A Delsarte–Yudin test of the axes through an eigenspace embedding of the point graph of a generalized quadrangle of order (4, 6) as a ground state of 1/(r² + 1) on ℝP³⁹

N = 125 undirected axes in ℝ⁴⁰ act as classical particles. Two at an angle θ have the distance r = sin θ. The energy E sums 1/(r² + 1) over all 7750 pairs, and E₀ is its minimum. The candidate is the axes through the vertices of the point graph of a generalized quadrangle of order (4, 6), which is distance-regular with intersection array {28, 24; 1, 7}, projected on the eigenspace −7 of its adjacency matrix and normalized.

Bounds are rounded outwards (lower ones down, upper ones up). Unlike other decimals, differences from a bound (also as percentages) use its printed value.

A vertex has 28, 96 others at graph distances 1, 2. The eigenvalue equation for the inner products t_i at distance i reads 28t₁ = −7, 1 + 3t₁ + 24t₂ = −7t₁, so they are −1/4, 1/16. Their squares sum to 25/8 over all vertices, which confirms the dimension 125/(25/8) = 40. For axes these inner products are squared.

With t = cos²θ, a pair has f(t) = 1/(2 − t). The zonal polynomials of ℝP³⁹ are P₁ = (40t − 1)/39, P₂ = (616t² − 84t + 1)/533, P₃ = (32384t³ − 10120t² + 660t − 5)/22919, … Decimals are calculated from unrounded values, and then rounded.
t | partners n | f | P₁ | P₂ | P₃
1/256 | 96 | 256/511 | −9/416 | 5581/4366336 | −0.00011232
1/16 | 28 | 16/31 | 1/26 | −59/17056 | 37/183352
So E/N = ½ Σ n f = 495392/15841. The candidate's structure factors S_k = 1 + Σ n P_k are S₁ = 0, S₂ = 139975/136448, S₃ = 0.99487, so it's a 1-design. Any configuration's S_k are sums of squares, and for h = Σ c_k P_k,
2E/N = 125c₀ − h(1) + Σ n (f − h) + Σ_(k≥1) c_k S_k.
A bound needs h ≤ f and c₁, c₂, … ≥ 0.

Interpolating f at its own 1/256, 1/256, 1/16, 1/16 gives Newton coefficients 256/511, 65536/261121, 0.12953777, 0.066858204, and h = 0.50648651 + 0.26179799 P₁ + 0.1260943 P₂ + 0.047317292 P₃. It proves E₀/N ≥ 31.18455, and misses the candidate by (c₂S₂ + c₃S₃)/2 ≈ 0.0882.

With S₁ = 0 the 124 partners have the mean t = 17/992, so Jensen's inequality suggests a tangent nearby. At t = 1/50, f = 50/99 and f′ = 2500/9801, so the tangent is h = 9925/19602 + (1625/6534) P₁. The slack f − h = (2500/9801)(t − 1/50)²/(2 − t) is nonnegative on [0, 1). Hence E₀/N ≥ (125c₀ − h(1))/2 = (125 × 9925/19602 − 7400/9801)/2, and
31.26785 ≤ E₀/N ≤ 31.27278.

These bounds differ by 0.00493, which is 3.8% of the 0.129 saved over random positions. Of the slack, 32.3% comes from t = 1/256 and 67.7% from t = 1/16.